Ground-state bootstrap of a soft mode with two components

On the whole of ℝ², with ħ = 1, H = ½(p_x² + p_y²) + V and
  V = −2(x² + y²) + 0.25(x² + y²)² + 0.5x²y² + 0.1(x² + y²)³ + 0.5xy.
Bound the ground energy E₀ on both sides.

Bounds, including derived ones, are rounded outwards (lower ones down, upper ones up). Widths and growth factors come from the printed numbers, and keep two significant digits.

Expanded, V = 0.1x⁶ + 0.3x⁴y² + 0.3x²y⁴ + 0.1y⁶ + 0.25x⁴ + x²y² + 0.25y⁴ − 2x² + 0.5xy − 2y². The ground state is invariant under (x, y) → (−x, −y) and (x, y) → (y, x). The partial derivatives of V are
  V_x = 0.6x⁵ + 1.2x³y² + 0.6xy⁴ + x³ + 2xy² − 4x + 0.5y
  V_y = 0.6x⁴y + 1.2x²y³ + 0.6y⁵ + 2x²y + y³ + 0.5x − 4y
Stationarity, ⟨[H, O]⟩ = 0, gives
  O = xp_x: ⟨p_x²⟩ = 0.6⟨x⁶⟩ + 1.2⟨x⁴y²⟩ + 0.6⟨x²y⁴⟩ + ⟨x⁴⟩ + 2⟨x²y²⟩ − 4⟨x²⟩ + 0.5⟨xy⟩
So E₀ = ⟨ε⟩, with ε = 0.4x⁶ + 1.2x⁴y² + 1.2x²y⁴ + 0.4y⁶ + 0.75x⁴ + 3x²y² + 0.75y⁴ − 4x² + xy − 4y².

Every state has ⟨O†O⟩ ≥ 0, and the ground state also has ⟨O†[H, O]⟩ ≥ 0, as O cannot lower its energy. For O = ∂_x + W, with a polynomial W, these are ⟨P⟩ ≥ 0 and ⟨N⟩ ≥ 0, where
  P = xV_x + W² − W_x, N = ½V_xx − 2WV_x + 0.5|∇W|², and likewise in the other variables.

From below:
  O = ∂_x + 0.1y + 0.3x³ − 0.1x²y + 0.5xy² + 0.1y³: P₁ = 0.69x⁶ − 0.06x⁵y + 1.51x⁴y² − 0.04x³y³ + 0.83x²y⁴ + 0.1xy⁵ + 0.01y⁶ + x⁴ + 0.06x³y + 1.98x²y² + 0.1xy³ + 0.02y⁴ − 4.9x² + 0.7xy − 0.49y²
  O = ∂_y + 0.1x + 0.1x³ + 0.5x²y − 0.1xy² + 0.3y³: P₂ = 0.01x⁶ + 0.1x⁵y + 0.83x⁴y² − 0.04x³y³ + 1.51x²y⁴ − 0.06xy⁵ + 0.69y⁶ + 0.02x⁴ + 0.1x³y + 1.98x²y² + 0.06xy³ + y⁴ − 0.49x² + 0.7xy − 4.9y²
  ε − 0.5P₁ − 0.5P₂ = 0.05x⁶ − 0.02x⁵y + 0.03x⁴y² + 0.04x³y³ + 0.03x²y⁴ − 0.02xy⁵ + 0.05y⁶ + 0.24x⁴ − 0.08x³y + 1.02x²y² − 0.08xy³ + 0.24y⁴ − 1.305x² + 0.3xy − 1.305y²
This equals −1.3 + Σ vᵀGv, where the positive pivots of G's Gaussian elimination show that it is a sum of squares:
  v = (y², x², 1), G = [0.4288, 0.4278, −0.7445; 0.4278, 0.4288, −0.7445; −0.7445, −0.7445, 1.3], pivots ≈ 0.43, 0.0020, 0.0059
  v = (y³, xy², x²y, x³, y, x), G = [0.05, −0.01, −0.0242, 0.035, −0.0944, −0.0731; −0.01, 0.0784, −0.015, −0.0242, 0.0331, 0.0411; −0.0242, −0.015, 0.0784, −0.01, 0.0411, 0.0331; 0.035, −0.0242, −0.01, 0.05, −0.0731, −0.0944; −0.0944, 0.0331, 0.0411, −0.0731, 0.184, 0.15; −0.0731, 0.0411, 0.0331, −0.0944, 0.15, 0.184], pivots ≈ 0.050, 0.076, 0.062, 0.022, 0.0024, 0.0023
Hence E₀ ≥ −1.3.

From above:
  O = ∂_x + 2x − 0.1x²y + 0.1y³: N₃ = 0.12x⁷y + 0.12x⁵y³ − 0.12x³y⁵ − 0.12xy⁷ − 2.4x⁶ + 0.2x⁵y − 4.8x⁴y² + 0.2x³y³ − 2.4x²y⁴ − 0.4xy⁵ − 2.495x⁴ − 0.8x³y − 6.11x²y² + 0.8xy³ + 0.245y⁴ + 17.5x² − 2.4xy + y²
  O = ∂_y + 2y + 0.1x³ − 0.1xy²: N₄ = −0.12x⁷y − 0.12x⁵y³ + 0.12x³y⁵ + 0.12xy⁷ − 0.4x⁵y − 2.4x⁴y² + 0.2x³y³ − 4.8x²y⁴ + 0.2xy⁵ − 2.4y⁶ + 0.245x⁴ + 0.8x³y − 6.11x²y² − 0.8xy³ − 2.495y⁴ + x² − 2.4xy + 17.5y²
  −ε − 0.2N₃ − 0.2N₄ = 0.08x⁶ + 0.04x⁵y + 0.24x⁴y² − 0.08x³y³ + 0.24x²y⁴ + 0.04xy⁵ + 0.08y⁶ − 0.3x⁴ − 0.556x²y² − 0.3y⁴ + 0.3x² − 0.04xy + 0.3y²
This equals 0 + vᵀGv:
  v = (y³, xy², x²y, x³, y, x), G = [0.08, 0.02, 0.056, −0.011, −0.15, 0.012; 0.02, 0.128, −0.029, 0.056, −0.012, −0.14; 0.056, −0.029, 0.128, 0.02, −0.138, −0.012; −0.011, 0.056, 0.02, 0.08, 0.012, −0.15; −0.15, −0.012, −0.138, 0.012, 0.3, −0.02; 0.012, −0.14, −0.012, −0.15, −0.02, 0.3], pivots ≈ 0.080, 0.12, 0.074, 0.019, 0.0042, 0.0035
Hence E₀ ≤ 0.

Give weight 1 to x and y and weight 3 to each momentum. Both conditions, for all O up to a total weight, and stationarity, for products of two such O, form a semidefinite program in the moments. Its least and greatest ⟨H⟩ bound E₀, and its duals are checked exactly. The width between the bounds is relative to the zero-point energy, E₀ − min V ≈ 1.66.

constraints | free moments | lower | upper | width | seconds
⟨V⟩ with position moments only | 9 | −2.3370 | none | — | 0.03
weight 3, without ⟨O†[H, O]⟩ ≥ 0 | 9 | −1.20 | none | — | 0.03
weight 3 (12 operators) | 12 | −1.20 | −0.03 | 0.70 | 0.07
weight 4 (21 operators) | 21 | −0.731 | −0.32 | 0.25 | 0.1
weight 5 (33 operators) | 31 | −0.6864 | −0.517 | 0.10 | 0.2
weight 6 (51 operators) | 42 | −0.679799 | −0.631 | 0.029 | 0.5
weight 7 (75 operators) | 57 | −0.67976512 | −0.67976379 | 8.0×10⁻⁷ | 2
weight 8 (105 operators) | 75 | −0.67976479 | −0.67976478 | 6.0×10⁻⁹ | 3

Trial states give E₀ ≤ −0.51 (Hartree product) and E₀ ≤ −0.67976476 (44 oscillator states a variable). The bootstrap's upper bound passes the first at weight 5.

With constraints left out at weight 7, each bound's distance from the opposite end of the best interval, [−0.67976479, −0.67976478], grows by the factor in brackets:

restriction | lower | upper
momenta appear in no product | −0.693 (×39000) | −0.16 (×5.2×10⁵)
no product of two momenta | −0.6797702 (×16) | −0.55 (×1.3×10⁵)
no O above weight 3 mixes variables | −0.703 (×68000) | −0.35 (×3.3×10⁵)
⟨O†O⟩ only without momenta | −0.68002 (×750) | −0.6778 (×2000)
⟨O†[H, O]⟩ ≥ 0 only to weight 6, stationarity kept | −0.6797677 (×8.6) | −0.679694 (×71)

The same constraints bound other means. The further columns are uncertified.

mean of | certified at weight 7 | a loose optimum at weight 3, without ⟨O†[H, O]⟩ ≥ 0 | Hartree product state
x² | [0.65274, 0.65275] | 0.8677 | 0.56
xy | [−0.13255, −0.13254] | −0.26 | 0 within 10⁻⁴
x⁴ | [0.94811, 0.94812] | 1.438 | 0.71
p_x² | [0.63557, 0.63558] | 0.70 | 0.57

The loose optimum has ⟨x⁴⟩/⟨x²⟩² = 1.91, while the true ratio is in [2.225, 2.226]. The covariance of x and y is in [−0.13255, −0.13254], so they are anticorrelated. The variance of x is at least 0.652, so the dipole sum rule makes its polarizability at least 4 × 0.652² ≥ 1.700.